Necessary and sufficient conditions for the finite-range well −r ln r to bind

In the continuum in three dimensions, H = −∇² − g v(r) (ħ = 1, mass ½), with v(r) = −r ln r for r < 1 and v = 0 beyond. For angular momenta ℓ = 0, 1, 2, 4, 5, 6 and 12, bound the coupling at which the first bound state appears.

Bounds and their coefficients are rounded outwards (lower bounds down, sufficient couplings up). The table of lower bounds and the errors come from the printed numbers.

With t = ln r and λ = ℓ + ½, a sector binds exactly when some w(t), which stands for √r times the radial function, has ∫(w′² + λ²w²) dt < g∫q w² dt, where q = r²v. Hölder's inequality and the sharp Sobolev inequality on the line then require g^p I(p) ≥ C(2λ)^(2p−1), with I(p) = ∫q^p dt and C = p^p Γ(p)²/((p − 1)^(p−1) Γ(2p)) (Glaser–Martin–Grosse–Thirring). p = 1 is Bargmann's condition.

I(1) = ∫₀¹ [−r² ln(r)] dr = 1/9 ≈ 0.111111, so g ≥ 18λ
I(5/4) ≈ 0.0578976, so g ≥ 25.190λ^(6/5)
I(3/2) ≈ 0.0309460, so g ≥ 25.908λ^(4/3)
I(2) = ∫₀¹ [r⁵ ln²(r)] dr = 1/108 ≈ 0.00925926, so g ≥ 24λ^(3/2)
I(3) = ∫₀¹ [−r⁸ ln³(r)] dr = 2/2187 ≈ 0.000914495, so g ≥ 19.893λ^(5/3)
I(4) = ∫₀¹ [r¹¹ ln⁴(r)] dr = 1/10368 ≈ 0.0000964506, so g ≥ 17.314λ^(7/4)
I(6) = ∫₀¹ [r¹⁷ ln⁶(r)] dr = 5/4251528 ≈ 1.17605×10⁻⁶, so g ≥ 14.522λ^(11/6)
p → ∞ is Hardy's bound. q peaks at r ≈ 0.717, where dq/dr = −r² − 3r² ln r vanishes, and q ≤ 0.12263 gives g ≥ 8.1546λ².

The resulting lower bounds on g are:
ℓ | p = 1 | 5/4 | 3/2 | 2 | 3 | 4 | 6 | ∞
0 | 9.00 | 10.96 | 10.28 | 8.48 | 6.26 | 5.14 | 4.07 | 2.03
1 | 27.0 | 40.9 | 44.4 | 44.0 | 39.1 | 35.2 | 30.5 | 18.3
2 | 45.0 | 75.6 | 87.9 | 94.8 | 91.6 | 86.0 | 77.9 | 50.9
4 | 81.0 | 153 | 192 | 229 | 243.9 | 240.7 | 228 | 165
5 | 99.0 | 194 | 251 | 309 | 340.9 | 342.0 | 330 | 246
6 | 117 | 238 | 314 | 397 | 450 | 458.1 | 449 | 344
12 | 225 | 521 | 751 | 1060 | 1339 | 1438 | 1489 | 1274

Martin's s-wave condition is g² ∫v dr ∫r²v dr ≥ 1. Here ∫v dr = 1/4 = 0.25 and ∫r²v dr = 1/16 = 0.0625, so g ≥ 7.9.

Any trial w gives a sufficient coupling, the left side's integral over the right's. Calogero's has a kink at r = R, and the Sobolev optimizers are smooth.
ℓ = 0: √min(r/R, R/r) with R = 0.6 gives 1/0.081915, or 12.3. √sech(ln(r/0.55)) gives (3π/8)/0.102179, or 11.53.
ℓ = 1: min(r/R, R/r)^(3/2) with R = 0.63 gives 3/0.052890, or 56.8. √sech(3 ln(r/0.61)) gives (9π/8)/0.0755592, or 46.78.
ℓ = 2: min(r/R, R/r)^(5/2) with R = 0.65 gives 5/0.038582, or 129.6. sech(5 ln(r/0.62)/2) gives (20/3)/0.0678379, or 98.28.
ℓ = 4: min(r/R, R/r)^(9/2) with R = 0.68 gives 9/0.024629, or 366. sech²(9 ln(r/0.64)/4) gives (72/5)/0.0575654, or 250.2.
ℓ = 5: min(r/R, R/r)^(11/2) with R = 0.69 gives 11/0.020751, or 531. sech²(11 ln(r/0.66)/4) gives (88/5)/0.0501344, or 351.1.
ℓ = 6: min(r/R, R/r)^(13/2) with R = 0.69 gives 13/0.017887, or 727. sech³(13 ln(r/0.65)/6) gives (832/35)/0.0509247, or 466.8.
ℓ = 12: min(r/R, R/r)^(25/2) with R = 0.73 gives 25/0.0096306, or 2596. sech⁵(5 ln(r/0.68)/2) gives (12800/231)/0.0368409, or 1504.1.

A validated node count gives the true thresholds, and relative errors are measured from the middle of its interval. The table has them for the better upper bound and for the best finite p above. Its last columns share out the latter's loss, unless that is negligible, between the two inequalities, in the true state (uncertified).
ℓ | between | upper bound's error | p | its error | Hölder's share | Sobolev's
0 | 11.197 and 11.198 | 3.0% | 5/4 | 2.1% | 89% | 11%
1 | 46.236 and 46.237 | 1.2% | 3/2 | 4.0% | 78% | 22%
2 | 97.604 and 97.605 | 0.69% | 2 | 2.9% | 81% | 19%
4 | 248.70 and 248.71 | 0.60% | 3 | 1.9% | 78% | 22%
5 | 348.41 and 348.42 | 0.77% | 4 | 1.8% | 70% | 30%
6 | 464.25 and 464.26 | 0.55% | 4 | 1.3% | 74% | 26%
12 | 1499.61 and 1499.62 | 0.30% | 6 | 0.71% | 69% | 31%

Where the rounded working above lands on a short decimal, the bound is taken one unit further out, to allow for the digits not shown.